One electron on the bare nuclei of C₄H₄O₂ (SMILES C=C=CC(=O)O)

The 10 nuclei of C₄H₄O₂ are fixed by this idealized Z-matrix, in bohr and degrees:
C1
C2 C1 2.45
C3 C2 2.45 C1 180
C4 C3 2.75 C2 122
O5 C4 2.3 C3 128 C2 0
O6 C4 2.55 C3 110 C2 180
H7 C1 2.05 C2 120 C4 0
H8 C1 2.05 C2 121 H7 180
H9 C3 2.05 C2 121 C4 180
H10 O6 1.85 C4 104 C3 180
One nonrelativistic electron in ℝ³ has H = −½Δ − Σ Zᵢ/rᵢ in atomic units. We enclose the deepest levels of this ion, C₄H₄O₂⁴³⁺.

Bounds are rounded outwards (lower ones down, upper ones up). Percentages come from the printed numbers.

Near a nucleus Z, the other 9 attract by Φ + U₁ + U₂ + …, where the multipole Uₗ has the angular mean square (Mₗrˡ)²/(2l+1), so M₁ is the field. Its 1s level should be near e = −Z²/2 − Φ. Distances are shown rounded, but all sums use them unrounded.
C1: Φ = 6/2.45 + 6/4.9 + 6/6.77 + 8/7.16 + 8/9.03 + 2×1/2.05 + 1/6.21 + 1/10.3 ≈ 7.797, so e ≈ −25.797. The fields, 1.0 from C2, 0.25 from C3, 0.24 from H7, 0.24 from H8 and 5 more, combine to M₁ = 1.39; M₂ = 0.499 and M₃ = 0.243.
C2: Φ = 2×6/2.45 + 6/4.55 + 8/5.47 + 8/6.65 + 1/3.90 + 2×1/3.92 + 1/8.002 ≈ 9.773, so e ≈ −27.773. The fields, 1.0 from C1, 1.0 from C3, 0.29 from C4, 0.27 from O5 and 5 more, combine to M₁ = 0.662; M₂ = 0.920 and M₃ = 0.019.
C3: Φ = 6/4.9 + 6/2.45 + 6/2.75 + 8/4.54 + 8/4.34 + 1/6.19 + 1/6.21 + 1/2.05 + 1/5.89 ≈ 10.439, so e ≈ −28.439. The fields, 1.0 from C2, 0.79 from C4, 0.42 from O6, 0.39 from O5 and 5 more, combine to M₁ = 1.08; M₂ = 0.621 and M₃ = 0.276.
C4: Φ = 6/6.77 + 6/4.55 + 6/2.75 + 8/2.3 + 8/2.55 + 1/7.40 + 1/8.47 + 1/4.11 + 1/3.49 ≈ 11.785, so e ≈ −29.785. The fields, 1.5 from O5, 1.2 from O6, 0.79 from C3, 0.29 from C2 and 5 more, combine to M₁ = 0.266; M₂ = 0.820 and M₃ = 0.463.
O5: Φ = 6/7.16 + 6/5.47 + 6/4.54 + 6/2.3 + 8/4.24 + 1/7.13 + 1/9.11 + 1/6.26 + 1/4.22 ≈ 8.396, so e ≈ −40.396. The fields, 1.1 from C4, 0.44 from O6, 0.29 from C3, 0.20 from C2 and 5 more, combine to M₁ = 2.00; M₂ = 0.601 and M₃ = 0.224.
O6: Φ = 6/9.03 + 6/6.65 + 6/4.34 + 6/2.55 + 8/4.24 + 1/9.88 + 1/10.5 + 1/4.59 + 1/1.85 ≈ 8.141, so e ≈ −40.141. The fields, 0.92 from C4, 0.44 from O5, 0.32 from C3, 0.29 from H10 and 5 more, combine to M₁ = 1.74; M₂ = 0.467 and M₃ = 0.195.

Cutting space into disjoint balls and their exterior, with Neumann conditions, lowers every level. For a nucleus alone in a ball of radius d, the slopes of hydrogen's regular s and p solutions at Zd give floors, in units of Z²: O (d = 0.9) has its first two levels above −0.501×64 and −0.167×64; C (d = 0.8) has its first two levels above −0.509×36 and −0.193×36; H (d = 0.6) has no level under −2.557. In C4's ball the others attract by at most Σ Z/(distance − 0.8) ≈ 6/5.97 + 6/3.75 + 6/1.95 + 8/1.5 + 8/1.75 + 1/6.60 + 1/7.67 + 1/3.31 + 1/2.69, which rounds up to 16.6. The exterior's potential is harmonic, so it is lowest on some ball's surface. For each ball, here are that attraction, the floors under its first two levels, and the floor under the potential on its surface.
ball | others | first | second | surface
C1 | 10.3 | −28.7 | −17.3 | −17.8
C2 | 13.1 | −31.5 | −20.1 | −20.6
C3 | 14.0 | −32.4 | −21.0 | −21.5
C4 | 16.6 | −35.0 | −23.6 | −24.1
O5 | 11.4 | −43.5 | −22.1 | −20.3
O6 | 11.1 | −43.2 | −21.8 | −20.0
H10 (the worst H) | 13.7 | −16.3 | – | −15.4
So at most 6 levels lie under ρ = −24.1, set by C4's surface, and the ground energy is at least −43.5, against −968 for the united atom.

With that count, Temple's lower bound lies about σ²/(−24.1 − e) under the energy of a trial function with variance σ². A plain 1s has σ² ≈ M₁²/Z² + 9M₂²/2Z⁴ + 45M₃²/Z⁶. The factor 1 + Σ Uₗ(1/(lZ²) + r/((l+1)Z)), over l ≤ L, cancels those multipoles and gains about 9M₁²/4Z⁴ + 15M₂²/2Z⁶ + 525M₃²/8Z⁸.
C1: σ² ≈ 1.39²/36 + 0.499²/288 + 0.243²/1037 ≈ 0.055, and with every remainder bounded it is at most 0.056, costing 0.056/1.70 = 0.033. Polarizing gains 0.0034 + 4.0×10⁻⁵ + 2.3×10⁻⁶, and leaves σ² ≤ 0.0015, 0.00022, 0.00014 for L = 1, 2, 3.
C2: σ² ≈ 0.662²/36 + 0.920²/288 + 0.019²/1037 ≈ 0.015, and with every remainder bounded it is at most 0.016, costing 0.016/3.67 = 0.0044. Polarizing gains 0.00076 + 0.00014 + 1.4×10⁻⁸, and leaves σ² ≤ 0.0032, 3.9×10⁻⁵, 3.7×10⁻⁵ for L = 1, 2, 3.
C3: σ² ≈ 1.08²/36 + 0.621²/288 + 0.276²/1037 ≈ 0.034, and with every remainder bounded it is at most 0.035, costing 0.035/4.34 = 0.0081. Polarizing gains 0.0020 + 6.2×10⁻⁵ + 3.0×10⁻⁶, and leaves σ² ≤ 0.0016, 0.00016, 5.2×10⁻⁵ for L = 1, 2, 3.
C4: σ² ≈ 0.266²/36 + 0.820²/288 + 0.463²/1037 ≈ 0.0045, and with every remainder bounded it is at most 0.0047, costing 0.0047/5.69 = 0.00083. Polarizing gains 0.00012 + 0.00011 + 8.4×10⁻⁶, and leaves σ² ≤ 0.0028, 0.00029, 3.3×10⁻⁵ for L = 1, 2, 3.
O5: σ² ≈ 2.00²/64 + 0.601²/910 + 0.224²/5825 ≈ 0.063, and with every remainder bounded it is at most 0.063, costing 0.063/16.3 = 0.0039. Polarizing gains 0.0022 + 1.0×10⁻⁵ + 2.0×10⁻⁷, and leaves σ² ≤ 0.00060, 5.2×10⁻⁵, 3.9×10⁻⁵ for L = 1, 2, 3.
O6: σ² ≈ 1.74²/64 + 0.467²/910 + 0.195²/5825 ≈ 0.048, and with every remainder bounded it is at most 0.048, costing 0.048/16.0 = 0.0030. Polarizing gains 0.0017 + 6.2×10⁻⁶ + 1.5×10⁻⁷, and leaves σ² ≤ 0.00036, 3.2×10⁻⁵, 2.3×10⁻⁵ for L = 1, 2, 3.

Lehmann's method treats the 6 functions together: if (H−λ)(H−ρ) is negative on the span of m of them, m levels lie between λ and ρ. Terms between sites are bounded by Cauchy–Schwarz. This and Ritz's upper bounds take 0.8 s of interval arithmetic. The table has each level's enclosure without polarization, its widths before rounding as L grows, and the best enclosure.
level | near | L=0 | widths at L=1, 2, 3 | best | width/Φ
1 | O5 | [−40.4002, −40.3962] | 4×10⁻⁵, 3×10⁻⁶, 2×10⁻⁶ | [−40.398460, −40.398457] | 4×10⁻⁵%
2 | O6 | [−40.1438, −40.1408] | 2×10⁻⁵, 2×10⁻⁶, 1×10⁻⁶ | [−40.142470, −40.142468] | 2×10⁻⁵%
3 | C4 | [−29.78558, −29.78474] | 0.0005, 5×10⁻⁵, 8×10⁻⁶ | [−29.784997, −29.784988] | 8×10⁻⁵%
4 | C3 | [−28.4465, −28.4385] | 0.0004, 4×10⁻⁵, 1×10⁻⁵ | [−28.44064, −28.44062] | 0.0002%
5 | C2 | [−27.7773, −27.7730] | 0.0009, 1×10⁻⁵, 1×10⁻⁵ | [−27.77397, −27.77394] | 0.0003%
6 | C1 | [−25.830, −25.797] | 0.0009, 0.0001, 7×10⁻⁵ | [−25.80053, −25.80044] | 0.001%

The O levels spread over at least 0.255, from O5 up to O6. The C levels spread over at least 3.98, from C4 up to C1. To more digits C1's e is in [−25.7970147, −25.7970146], so level 6 lies between 0.00342 and 0.00352 below it. The balls' −43.5 was 7.7% too low.